⁸²Ge in the f5/2–p3/2–p1/2–g9/2 shell model with a surface delta force

⁸²Ge is modelled as four protons outside an inert ⁷⁸Ni core, in the finite basis of the orbits 0f5/2, 1p3/2, 1p1/2 and 0g9/2 at ε = 0, 1.1, 2.5 and 4 MeV. They interact only through the surface delta force −4πA δ(Ω₁₂), with all radial integrals set to 1 and A = 0.2 MeV. Bound the ground-state energy E, the lowest of 701 levels.

After allowing for any numerical error, bounds are rounded outwards (lower ones down, upper ones up). Gaps come from the printed numbers.

Some diagonal elements of the interaction V, in MeV:
f5/2–f5/2, J = 0, 2, 4: −0.60, −0.14, −0.06
f5/2–p3/2, J = 1…4: 0, −0.07, 0, −0.23
f5/2–p1/2, J = 2, 3: −0.24, 0
p3/2–p3/2, J = 0, 2: −0.40, −0.08
p3/2–p1/2, J = 1, 2: 0, −0.16
p1/2–p1/2, J = 0: −0.20
Between J = 0 pairs in f5/2, p3/2, p1/2, g9/2, V ≈ [−0.60, −0.49, −0.35, −0.77; −0.49, −0.40, −0.28, −0.63; −0.35, −0.28, −0.20, −0.45; −0.77, −0.63, −0.45, −1.00].

Average over all determinants of (f5/2)⁴. Pair counts times means of the unrounded V are 6·(−0.120) for f5/2–f5/2. With Σε = 0, this centroid, which E can't exceed, is about −0.72.

H is the sum over 6 pairs of V + (ε₁ + ε₂)/3, whose lowest eigenvalues are at least −1.260 (J = 0⁺), −0.320 (J = 2⁺), −0.119 (J = 4⁺) and 0.184 (J = 4⁺). So E ≥ 6·(−1.260) ≥ −7.56. By Yang's bound one pair state holds at most 4·20/(2·22) = 20/11 pairs, so filling the multiplets gives E ≥ (20/11)·(−1.260) + (46/11)·(−0.320) ≥ −3.63.

Minimizing ⟨H⟩ over two-body density matrices that obey necessary conditions gives a lower bound. Coupled to good angular momentum, the matrix has 65 entries. D, Q and G require ⟨O†O⟩ ≥ 0 for O = aa, a†a† and a†a, and T1 and T2 require ⟨O†O + OO†⟩ ≥ 0 for a†a†a† and a†a†a, in blocks labelled by the rank and parity of O. Where a row's optimum clearly violates a block not yet imposed, one is named.
conditions | blocks, largest size | E ≥ | gap | violated eigenvalue | time
D | 13, 6 | −7.5586 | 701% | G(1⁺): −0.89 | 20 ms
DQ | 26, 6 | −7.5586 | 701% | G(1⁺): −0.89 | 50 ms
DG | 29, 9 | −1.5995 | 3.0% | T2(3/2⁻): −0.0057 | 90 ms
DQG | 42, 9 | −1.5995 | 3.0% | T2(3/2⁻): −0.0057 | 0.1 s
+T1 | 63, 16 | −1.5995 | 3.0% | T2(3/2⁻): −0.0057 | 0.3 s
+T2 | 88, 50 | −1.5793 | 0.61% | – | 2 s
From above, Hartree–Fock (80 ms) gives −0.9011, seniority 0 (9 states, 5 ms) gives −1.5624 and diagonalization in the better parity sector (365 states, 20 ms) gives −1.5741. So −1.5793 ≤ E ≤ −1.5741 MeV, with the lower bound from the +T2 row, whose own certificate isn't printed. Gaps to that upper bound are shares of 0.8541 MeV, the trial state's gain below the centroid.

In the trial state, the DQG certificate's squares make up its gap of 0.0254 MeV (D 66%, G 34%). Of its 16 G blocks, these matter most. Listed, from unrounded values, are the lowest eigenvalue at the DQ optimum, the MeV lost if the block is dropped, its squares' value in the trial state, and the main transitions in its leading square.
block | eigenvalue | loss | value | transitions
(1⁺) | −0.89 | 0.36 | 0.002 | 98% g9/2→g9/2
(3⁺) | −0.89 | 0.14 | 0.002 | 96% g9/2→g9/2
(2⁻) | −0.23 | 0.014 | <0.001 | 99% g9/2→f5/2

The orbits' occupations (uncertified), and the number of pairs in the fullest J = 0 state, with I the total spin:
optimum | f5/2 | p3/2 | p1/2 | g9/2 | pairs | ⟨I²⟩
DQ | 2.67 | 0.71 | 0.16 | 0.46 | 6.00 | −74.9
DQG | 3.74 | 0.19 | 0.03 | 0.05 | 1.40 | 0.0
+T1 | 3.74 | 0.19 | 0.03 | 0.05 | 1.40 | 0.0
+T2 | 3.75 | 0.18 | 0.02 | 0.05 | 1.40 | 0.02
Hartree–Fock | 3.99 | 0.01 | 0.004 | 0 | 0.66 | 5.0
seniority 0 | 3.75 | 0.18 | 0.02 | 0.05 | 1.41 | 0
diagonalization | 3.75 | 0.18 | 0.02 | 0.05 | 1.41 | 0

The lowest level of each of these spins, with the same H, has these two lower bounds and upper bound:
I | DQG | +T2 | E ≤
0 | −1.60 | −1.58 | −1.57
2 | −1.47 | −1.39 | −0.91
4 | −1.10 | −0.87 | −0.80
6 | −0.24 | 0.31 | 0.38
8 | 1.43 | 2.01 | 3.30
10 | 3.62 | 4.19 | 4.27
Above the I = 0 level, I = 2 lies at 0.18 to 0.67, I = 4 lies at 0.70 to 0.78 and I = 6 lies at 1.88 to 1.96 MeV, and I = 8 and 10 lie above it too.